Weighted clusters for the spin-1/2 ring-exchange model on a 1/3-depleted triangular lattice, J = (1, 0.5, 0.2, 1), K = −0.2

Spins 1/2 sit on an infinite triangular lattice with 1/3 of its sites removed. Its 2D cell has eight sites (A1 to A4, B1 to B4), and B3(0,1) is B3 shifted by (0,1) cells. Each cell's 14 bonds form four symmetry classes:
class 1, J₁ = 1: A1–B2, A2–B4, A3–B1, A4–B3 (making dimers)
class 2, J₂ = 0.5: A1–A3, A2–A4 (making dimers)
class 3, J₃ = 0.2: A1–B1, A2–B3, A3–B2, A4–B4 (making dimers)
class 4, J₄ = 1: A1–B3(0,1), A2–B1, A3–B4(1,0), A4–B2(−1,−1) (making dimers)
H = Σ J Sᵢ·Sⱼ + K Σ R counts each bond once, with K = −0.2 and ħ = 1. Each cell has a term R on the rings A1–B1–A3–B2 and A2–B3–A4–B4. It is the cyclic permutation of the four spins plus its inverse. Bound the ground-state energy per site, e.

Bounds are rounded outwards (lower ones down, upper ones up). Unless stated otherwise, gaps and percentages come from the printed numbers.

Let c₁, c₂, c₃, c₄ be the means of ⟨S·S⟩ over each class and r that of ⟨R⟩ over the rings. Then e = 0.5 c₁ + 0.125 c₂ + 0.1 c₃ + 0.5 c₄ − 0.05 r. One bond has S·S = −3/4, 1/4 at total spin 0, 1, with levels −0.75, 0.25 in classes 1 and 4; −0.375, 0.125 in class 2; −0.15, 0.05 in class 3. R lies between −2 and 2. Term by term, e ≥ −0.75 − (1/4) × 0.375 − (1/2) × 0.15 − (1/4) × 0.4 > −1.0188.

Any state bounds e from above. These repeat a unit along the given cell vectors, perhaps with commuting or disjoint gates on top, so that interval arithmetic can evaluate them on the infinite lattice.
optimized unit | repeated by | e ≤
24 unentangled spins | (1,0) (0,3) | −0.2566
one 16-site cluster | (2,0) (0,1) | −0.4610
one 16-site cluster joined by two 4-site and one 3-site gate | (2,0) (0,1) | −0.4739

For Anderson's cluster bound, spread one cell's total couplings, 4 for c₁, 1 for c₂, 0.8 for c₃, 4 for c₄ and −0.4 for r, over the matching terms in a cluster, to make an operator W. Averaged over its symmetry copies, ⟨W⟩ = 8e in the ground state, so e ≥ λ/8 for its lowest eigenvalue λ. The weights can be tuned, and other terms added with weights that cancel over equivalent places, since neither changes that average. These are six of 47 clusters tried with tuned weights, each the best trade-off of bound and simplicity in its size range, except III, picked as a weaker contrast:
I, A1 with its four neighbours and two further sites: A1, A3, B1, B2, B3(0,1), A4(0,1), A4(1,1)
II, A1 with its four neighbours and four further sites: A1, A3, B1, B2, B3(0,1), A4(0,1), A2(0,1), A4(1,1), B4(0,1)
III, a class-2 bond with its four neighbours and four further sites: A1, A3, B1, B2, B3(0,1), B4(1,0), A2(1,0), A4(0,1), A2(0,1), A4(1,0)
IV, a class-4 bond with its five neighbours and four further sites: A1, B3(0,1), B1, A3, B2, A4(0,1), A2(0,1), B4(0,1), A4(1,1), B2(−1,0), B4(1,0)
V, A1 with its four neighbours and eight further sites: A1, A3, B1, B2, B3(0,1), A4(0,1), A2(0,1), A4(1,1), A2, B4(1,0), B4(0,1), B2(−1,0), B4
VI, a class-4 bond with its five neighbours and seven further sites: A1, B3(0,1), B1, A3, B2, A4(0,1), A2(0,1), B4(0,1), A4(1,1), B2(−1,0), B1(0,1), A2, B4(1,0), B4

The table has certified lower bounds on e, with the number of free weights in brackets. The gap is from a row's best bound to the best trial state's energy, relative to 0.4614, that state's depth below the infinite-temperature energy −0.0125.
cluster | sites | bonds by class | equal weights | tuned weights | added pair terms | added four-site terms | gap | seconds
I | 7 | 3+1+2+2 | −0.5553 | −0.5012 (4) | −0.5007 (5) | none free | 5.8% | <0.1
II | 9 | 4+2+4+2 | −0.5917 | −0.4963 (9) | −0.4952 (13) | −0.4948 (28) | 4.5% | 0.5
III | 10 | 4+3+4+2 | −0.5409 | −0.5276 (3) | none free | none free | 12% | 0.1
IV | 11 | 4+2+4+4 | −0.5466 | −0.4947 (11) | −0.4939 (22) | not run | 4.3% | 0.6
V | 13 | 5+2+4+5 | −0.5353 | −0.4941 (13) | −0.4931 (37) | not run | 4.2% | 6
VI | 14 | 5+2+4+6 | −0.5128 | −0.4941 (14) | −0.4930 (48) | not run | 4.1% | 12
On VI, tuned weights close 48% of the gap from −0.5128 and added pair terms 2.8%. The 9 sites of II beat the 10 of III by 0.0328.

Number the sites of IV from 1 to 11. Each row's terms share its weight evenly.
for | terms | equal weight | mean in a ground state of that W | tuned weight
c₁ | 1–5 | 1 | −0.369 | 2.33
c₁ | 2–6 | 1 | −0.409 | 2.11
c₁ | 3–4 | 1 | −0.514 | −0.2
c₁ | 7–8 | 1 | −0.736 | −0.24
c₂ | 1–4 | 0.5 | 0.001 | 0.55
c₂ | 6–7 | 0.5 | 0.022 | 0.45
c₃ | 1–3 | 0.2 | −0.037 | 0.07
c₃ | 2–7 | 0.2 | −0.076 | 0.38
c₃ | 4–5 | 0.2 | −0.047 | 0.33
c₃ | 6–8 | 0.2 | −0.036 | 0.02
c₄ | 1–2 | 1 | −0.478 | 2.44
c₄ | 4–11 | 1 | −0.468 | 0.04
c₄ | 5–9 | 1 | −0.588 | 0.86
c₄ | 6–10 | 1 | −0.562 | 0.66
r | 1–3–4–5 | −0.2 | 0.478 | −0.21
r | 7–2–6–8 | −0.2 | 0.626 | −0.19
Equal weights let c₁ be −0.736 on 7–8 but −0.369 on the equivalent 1–5. Tuning gives these two terms the weights −0.24 and 2.3, and both means become −0.564 in a mixture of the tuned W's lowest states. For total Sᶻ = 1/2, 3/2, 5/2, 7/2, 9/2, W's lowest levels are −3.9577, −3.9556, −3.9163, −3.5894, −2.1166, and no other sector goes below the least of them. With these rounded weights, interval Cholesky factorization proves W ≥ −3.9577, so e ≥ −0.4948. The table's −0.4947 comes from a separate certificate, with the weights tuned to seven decimals.

That optimum still tells apart operators that the lattice makes equivalent. Added terms equalize the sets (a) and (b) in turn, each the best of up to four tried, using four of the eleven further free weights.
set | added terms | mean just before its turn | weight
(a) | S·S on 1–11 | 0.017 | −0.159
(a) | S·S on 2–4 | 0.013 | 0.016
(a) | S·S on 7–10 | 0.061 | 0.143
(b) | S·S on 2–3 | 0.018 | 0.097
(b) | S·S on 5–11 | 0.007 | −0.148
(b) | S·S on 8–10 | 0.024 | 0.051
The 16 earlier weights are now 2.499, 1.941, −0.214, −0.226, 0.406, 0.594, 0.126, 0.319, 0.266, 0.089, 2.45, 0.028, 0.988, 0.534, −0.207, −0.193. With this rounding, W ≥ −3.9537, so e ≥ −0.4943, a gain of 0.0005. With unrounded weights, the two steps bring 72% and 28% of the gain. The table's −0.4939 comes from a separate certificate, with all 22 free weights tuned to seven decimals.

The best lower bound is the table's entry for VI with added pair terms, whose certificate isn't printed. So −0.4930 ≤ e ≤ −0.4739, which is 0.2173 to 0.2364 below the unentangled state's −0.2566. Diagonalizing 16 sites with periods (1,0) (0,2) gives an uncertified −0.5245, which the lower bound rules out for the infinite lattice.
uncertified mean | optimum of cluster VI | best trial state | difference × coefficient in e
c₁ | −0.5737 | −0.6705 | −0.0484
c₂ | 0.0427 | 0.0870 | 0.0055
c₃ | −0.0752 | −0.1035 | −0.0028
c₄ | −0.3255 | −0.1669 | 0.0793
r | 0.8240 | 1.1167 | −0.0146
The last column adds up to 0.0190, which differs from cluster VI's gap of 0.0191 owing to rounding.

Retuning cluster V, without added terms, at other values of K gives these bounds, beside some of its uncertified means:
K | e ≥ | r
−0.8 | −0.7188 | 1.80
−0.6 | −0.6313 | 1.69
−0.4 | −0.5524 | 1.43
0 | −0.4703 | 0.13
0.2 | −0.4783 | −0.44
0.6 | −0.5672 | −1.29
Used as a trial state at another K, the original ground state has energy e + (0.25 r)(K + 0.2), which can't be below that row's bound. Since e ≤ −0.4739, K = 0 gives r ≥ (−0.4703 + 0.4739)/0.05 ≥ 0.072 and K = −0.4 gives r ≤ (−0.5524 + 0.4739)/(−0.05) ≤ 1.570.